A rank-one comparison for the transverse-field Ising model on a graph of six sites and seven bonds

Each site has a spin ½ with Pauli matrices X, Y, Z, and a string is a product of these. Enclose the lowest eigenvalue E₀ of
  (a) H = Z₁Z₂ + Z₂Z₃ + 2Z₂Z₄ + 2Z₂Z₅ − Z₂Z₆ + 2Z₄Z₆ + 2Z₅Z₆ − 4X₁ − 4X₂ − 4X₃ − 4X₄ − 4X₅ − 4X₆
  (b) H = Z₁Z₂ + Z₂Z₃ + Z₂Z₄ + Z₂Z₅ + Z₂Z₆ + 2Z₄Z₆ + 2Z₅Z₆ − 5X₁ − 4X₂ − 5X₃ − 4X₄ − 4X₅ − 4X₆
  (c) H = −Z₁Z₂ − 2Z₂Z₃ − 2Z₂Z₄ − Z₂Z₅ − 2Z₂Z₆ − Z₄Z₆ − 2Z₅Z₆ − 4X₁ − 4X₂ − 4X₃ − 4X₄ − 4X₅ − 4X₆

Bounds, including intermediate ones, are rounded outwards (lower ones down, upper ones up). Percentages come from the rounded numbers as printed.

(a) Write H = T + V, with T the field. Flipping all spins changes neither. In the Z basis and in binary order from all up, with the first spin kept up, V = 9, 3, 1, 3, 1, 3, −7, 3, 7, 1, −1, 1, −1, 1, −9, 1, −1, −11, −1, −3, −1, −3, −1, 5, 1, −9, 1, −1, 1, −1, 1, 7. Adding the two minima gives E₀ ≥ −24 − 11 = −35.

By Perron–Frobenius the ground state is even under that flip, and an even excitation of T's ground state φ reverses at least two X's. In the even sector, T's lowest level is −24 and its next is Δ = 2(4 + 4) = 16 higher, so there T ≥ −8 − 16|φ⟩⟨φ|. With D = V + 17.55, this gives H + 25.55 ≥ D − Δ|φ⟩⟨φ|. As D is positive, the right side is nonnegative just when ⟨φ|D⁻¹|φ⟩ ≤ 1/Δ, and φ weights all configurations equally. Counting equal values of V together, 32⟨φ|D⁻¹|φ⟩ is
  1/6.55 + 2/8.55 + 1/10.55 + 2/14.55 + 8/16.55 + 10/18.55 + 4/20.55 + 1/22.55 + 2/24.55 + 1/26.55 ≤ 1.9995 ≤ 32/16,
which proves E₀ ≥ −25.55.

For an upper bound, start from the state with X₁ = X₂ = X₃ = X₄ = X₅ = X₆ = 1. With c = cos θ and s = sin θ, U = exp(iθG/2) has U†PU = cP + i·sPG if P anticommutes with G. Apply U in turn for
  G = Y₂Z₅, c₁ = 24/25, s₁ = −7/25
  G = Z₅Y₆, c₂ = 24/25, s₂ = −7/25
  G = Z₂Y₄, c₃ = 24/25, s₃ = −7/25
  G = Z₄Y₆, c₄ = 24/25, s₄ = −7/25
Only products of the fixed strings have nonzero means in the starting state, so ⟨Z₁Z₂⟩ = ⟨Z₂Z₃⟩ = 0, ⟨Z₂Z₄⟩ = s₃ = −7/25, ⟨Z₂Z₅⟩ = s₁ = −7/25, ⟨Z₂Z₆⟩ = s₁s₂c₄ + c₂s₃s₄ = 2352/15625, ⟨Z₄Z₆⟩ = s₁s₂s₃c₄ + c₂s₄ = −113232/390625, ⟨Z₅Z₆⟩ = s₂c₄ + s₁c₂s₃s₄ = −113232/390625, ⟨X₁⟩ = ⟨X₃⟩ = 1, ⟨X₂⟩ = c₁c₃ = 576/625, ⟨X₄⟩ = c₃c₄ = 576/625, ⟨X₅⟩ = c₁c₂ = 576/625, ⟨X₆⟩ = c₂c₄ − s₁s₂s₃s₄ = 357599/390625. This gives ⟨H⟩ = 2·(−7/25) + 2·(−7/25) − 2352/15625 + 2·(−113232/390625) + 2·(−113232/390625) − 4 − 4·(576/625) − 4 − 4·(576/625) − 4·(576/625) − 4·(357599/390625) ≤ −25.1510.

Hence −25.55 ≤ E₀ ≤ −25.1510, a gap of 35% of the trial energy's depth below the lowest level of the field alone (at −24). Numerically (uncertified) E₀ ≈ −25.4806, so the upper bound has 83% of the slack.

(b) Now V = 9, −1, 3, 1, 3, 1, −3, 3, 7, −3, 1, −1, 1, −1, −5, 1, −1, −7, −3, −1, −3, −1, −5, 5, 1, −5, −1, 1, −1, 1, −3, 7. Adding the two minima gives E₀ ≥ −26 − 7 = −33.

In the even sector, T's lowest level is −26 and its next is Δ = 2(4 + 4) = 16 higher, so there T ≥ −10 − 16|φ⟩⟨φ|. With D = V + 16.76, this gives H + 26.76 ≥ D − Δ|φ⟩⟨φ|. Then 32⟨φ|D⁻¹|φ⟩ is
  1/9.76 + 3/11.76 + 5/13.76 + 8/15.76 + 8/17.76 + 3/19.76 + 1/21.76 + 2/23.76 + 1/25.76 ≤ 1.9998 ≤ 32/16,
which proves E₀ ≥ −26.76.

For an upper bound, take these blocks side by side (unnormalized, with Z = 1 on ↑):
  5|↑↑↑⟩ + 5|↑↑↓⟩ + 6|↑↓↑⟩ + 5|↑↓↓⟩ + 5|↓↑↑⟩ + 6|↓↑↓⟩ + 5|↓↓↑⟩ + 5|↓↓↓⟩ on sites 1, 2 and 3, with ⟨X₁⟩ = ⟨X₂⟩ = ⟨X₃⟩ = 110/111, ⟨Z₂⟩ = 0, ⟨Z₁Z₂⟩ = ⟨Z₂Z₃⟩ = −11/111
  3|↑↑↑⟩ + 5|↑↑↓⟩ + 4|↑↓↑⟩ + 4|↑↓↓⟩ + 4|↓↑↑⟩ + 4|↓↑↓⟩ + 5|↓↓↑⟩ + 3|↓↓↓⟩ on sites 4, 5 and 6, with ⟨X₄⟩ = ⟨X₅⟩ = 32/33, ⟨Z₄⟩ = ⟨Z₅⟩ = ⟨Z₆⟩ = 0, ⟨X₆⟩ = 31/33, ⟨Z₄Z₆⟩ = ⟨Z₅Z₆⟩ = −8/33
A term's mean is the product of its parts' means in the blocks. This gives ⟨H⟩ = −11/111 − 11/111 + 2·(−8/33) + 2·(−8/33) − 5·(110/111) − 4·(110/111) − 5·(110/111) − 4·(32/33) − 4·(32/33) − 4·(31/33) ≤ −26.5569.

Hence −26.76 ≤ E₀ ≤ −26.5569, a gap of 36% of the trial energy's depth below the lowest level of the field alone (at −26). Numerically E₀ ≈ −26.7309, so the upper bound has 86% of the slack.

(c) Now V = −11, −1, −5, −3, −5, 1, 1, −1, −7, 3, −1, 1, −1, 5, 5, 3, 5, 7, 7, 1, 3, 1, 5, −5, 1, 3, 3, −3, −1, −3, 1, −9. Adding the two minima gives E₀ ≥ −24 − 11 = −35.

In the even sector, T's lowest level is −24 and its next is Δ = 2(4 + 4) = 16 higher, so there T ≥ −8 − 16|φ⟩⟨φ|. With D = V + 17.49, this gives H + 25.49 ≥ D − Δ|φ⟩⟨φ|. Then 32⟨φ|D⁻¹|φ⟩ is
  1/6.49 + 1/8.49 + 1/10.49 + 3/12.49 + 3/14.49 + 5/16.49 + 7/18.49 + 5/20.49 + 4/22.49 + 2/24.49 ≤ 1.9998 ≤ 32/16,
which proves E₀ ≥ −25.49.

For an upper bound, start from the state with X₁ = X₂ = X₃ = X₄ = X₅ = X₆ = 1. Apply U in turn for
  G = Z₂Y₆, c₁ = 24/25, s₁ = 7/25
  G = Y₅Z₆, c₂ = 24/25, s₂ = 7/25
  G = Z₂Y₄, c₃ = 24/25, s₃ = 7/25
  G = Z₂Y₃, c₄ = 24/25, s₄ = 7/25
Then ⟨Z₁Z₂⟩ = 0, ⟨Z₂Z₃⟩ = s₄ = 7/25, ⟨Z₂Z₄⟩ = s₃ = 7/25, ⟨Z₂Z₅⟩ = s₁s₂ = 49/625, ⟨Z₂Z₆⟩ = s₁ = 7/25, ⟨Z₄Z₆⟩ = s₁s₃ = 49/625, ⟨Z₅Z₆⟩ = s₂ = 7/25, ⟨X₁⟩ = 1, ⟨X₂⟩ = c₁c₃c₄ = 13824/15625, ⟨X₃⟩ = c₄ = 24/25, ⟨X₄⟩ = c₃ = 24/25, ⟨X₅⟩ = c₂ = 24/25, ⟨X₆⟩ = c₁c₂ = 576/625. This gives ⟨H⟩ = −2·(7/25) − 2·(7/25) − 49/625 − 2·(7/25) − 49/625 − 2·(7/25) − 4 − 4·(13824/15625) − 4·(24/25) − 4·(24/25) − 4·(24/25) − 4·(576/625) ≤ −25.1421.

Hence −25.49 ≤ E₀ ≤ −25.1421, a gap of 30% of the trial energy's depth below the lowest level of the field alone (at −24). Numerically E₀ ≈ −25.4332, so the upper bound has 84% of the slack.